The third light-hole miniband of a GaAs/AlGaAs superlattice with eight layers in 49.7 nm

At zero in-plane momentum, a light hole's envelope u(z) has H = −(d/dz) p (d/dz) + V, with p = (38.1/m) meV nm² for a relative mass m. These model layers repeat without end:

layer | material | d (nm) | V (meV) | m
1 | Al0.2Ga0.8As | 1.5 | 100 | 0.11
2 | GaAs | 12 | 0 | 0.09
3 | Al0.2Ga0.8As | 3 | 100 | 0.11
4 | GaAs | 10 | 0 | 0.09
5 | Al0.3Ga0.7As | 5 | 150 | 0.12
6 | GaAs | 7 | 0 | 0.09
7 | Al0.3Ga0.7As | 1.2 | 150 | 0.12
8 | GaAs | 10 | 0 | 0.09

Enclose miniband 3 for all Bloch vectors, in meV.

All bounds are rounded outwards (lower ones down, upper ones up). Widths, gaps and percentages come from the printed bounds.

A free (Neumann) cut lets u jump, so it can only lower the levels. A hard (Dirichlet) one forces u = 0, and can only raise them. Neither leaves any dependence on the Bloch vector. Cutting all eight interfaces leaves boxes with levels V + p(jπ/d)², from j = 0 if free and j = 1 if hard. Here p ≈ 346.36, 423.33, 346.36, 423.33, 317.5, 423.33, 317.5, 423.33 and pπ²/d² ≈ 1519, 29.01, 379.8, 41.78, 125.3, 85.27, 2176, 41.78. Rounded outwards, the free levels start 0, 0, 0, 0 and the hard ones 30, 42, 42, 86.

Cutting through the middles of layers 1, 3, 5 and 7 leaves four wells.

between layers | lowest free levels ≥ | lowest hard levels ≤
1 and 3 | 9.91, 45.05 | 20.21, 81.00
3 and 5 | 17.47, 69.62 | 23.51, 94.05
5 and 7 | 24.39 | 45.57
7 and 1 | 10.99, 57.14 | 30.93, 124.01

Sorted, these put miniband 3 in [17.47, 30.93] and miniband 4 above 24.39, which doesn't separate them.

Each level is certified by a count. A layer's solution with end values u and w gives ⟨H − E⟩ = a(u² + w²) − 2buw, where q = √(|E − V|/p), a = pq cot qd and b = pq/sin qd (hyperbolic if E < V). Adding these forms gives an exact Schur complement, a cyclic matrix in which neighbouring interfaces couple by −b (the last by +b if u is antiperiodic). So the levels below E number Σ ⌊qd/π⌋, over layers with E > V, plus that matrix's negative pivots (Wittrick–Williams).

By Floquet theory the bottom of miniband 3 is the third periodic level. At E = 21.39, with p and q unrounded in the later columns:

layer | E − V | q | qd | a | b
1 | −78.61 | 0.4764 | 0.715 | 268.9379 | 212.3675
2 | 21.39 | 0.2248 | 2.697 | −199.9493 | 221.4380
3 | −78.61 | 0.4764 | 1.429 | 185.0896 | 83.8483
4 | 21.39 | 0.2248 | 2.248 | −76.4857 | 122.0867
5 | −128.61 | 0.6365 | 3.182 | 202.7704 | 16.7977
6 | 21.39 | 0.2248 | 1.573 | −0.2557 | 95.1586
7 | −128.61 | 0.6365 | 0.764 | 314.1319 | 240.5102
8 | 21.39 | 0.2248 | 2.248 | −76.4857 | 122.0867

From the interface before layer 1, the diagonal is 192.4522, 68.9886, −14.8597, 108.6039, 126.2847, 202.5147, 313.8762, 237.6462 and the corner entry −122.0867. These rounded entries have pivots 192, −165, 282, 83.6, −51.9, 208, 270, 0.063, of the same signs as the exact ones, so the count is 0 + 2 = 2 and the bottom is above 21.39.

The top of miniband 3 is the third antiperiodic level. At E = 21.76:

layer | E − V | q | qd | a | b
1 | −78.24 | 0.4753 | 0.713 | 268.765 | 212.450
2 | 21.76 | 0.2267 | 2.721 | −214.366 | 234.872
3 | −78.24 | 0.4753 | 1.426 | 184.797 | 83.967
4 | 21.76 | 0.2267 | 2.267 | −80.251 | 125.108
5 | −128.24 | 0.6355 | 3.178 | 202.485 | 16.851
6 | 21.76 | 0.2267 | 1.587 | −1.559 | 95.990
7 | −128.24 | 0.6355 | 0.763 | 313.994 | 240.575
8 | 21.76 | 0.2267 | 2.267 | −80.251 | 125.108

From the interface before layer 1, the diagonal is 188.514, 54.399, −29.569, 104.546, 122.234, 200.926, 312.435, 233.743 and the corner entry 125.108. These rounded entries have pivots 189, −185, 269, 78.3, −77.7, 205, 267, −0.40, of the same signs as the exact ones, so the count is 0 + 3 = 3 and the top is below 21.76.

Bisecting on the same count gives the levels for each choice of cut:

cut at | bottom ≥ | top ≤ | excess over the last row's width | time
every interface | 0 | 42 | 1.1×10⁴% | –
every barrier | 17.47 | 30.93 | 3578% | 0.6 s
middle of layer 1 only | 20.45 | 21.88 | 291% | 0.1 s on average
middle of layer 2 only | 21.0 | 34.2 | 3507% | –
middle of layer 3 only | 18.83 | 23.01 | 1042% | –
middle of layer 4 only | 21.3 | 35.1 | 3670% | –
middle of layer 5 only | 21.286 | 21.892 | 66% | –
middle of layer 6 only | 21.15 | 22.57 | 288% | –
middle of layer 7 only | 21.30 | 25.66 | 1091% | –
middle of layer 8 only | 19.3 | 31.3 | 3179% | –
no cut | 21.390 | 21.756 | – | 0.1 s

The free cut in layer 3 loses about 2.6 at the bottom. Adding γu² just after it and subtracting γu² just before it changes nothing in the uncut crystal, but makes the bound 20.702 at γ = 200, 21.390 at γ = 400 and 20.903 at γ = 800 meV nm. These γ are chosen from the uncut crystal's edge state, as about half, once and twice its p(du/dz)/u ≈ 399 there.

With no cut, the bottom is also at most 21.391 and the top at least 21.755, so the width lies in [0.364, 0.366]. Miniband 2 ends in [18.669, 18.670], so the gap below lies in [2.720, 2.722]. Miniband 4 starts in [35.104, 35.105], so the gap above lies in [13.348, 13.350].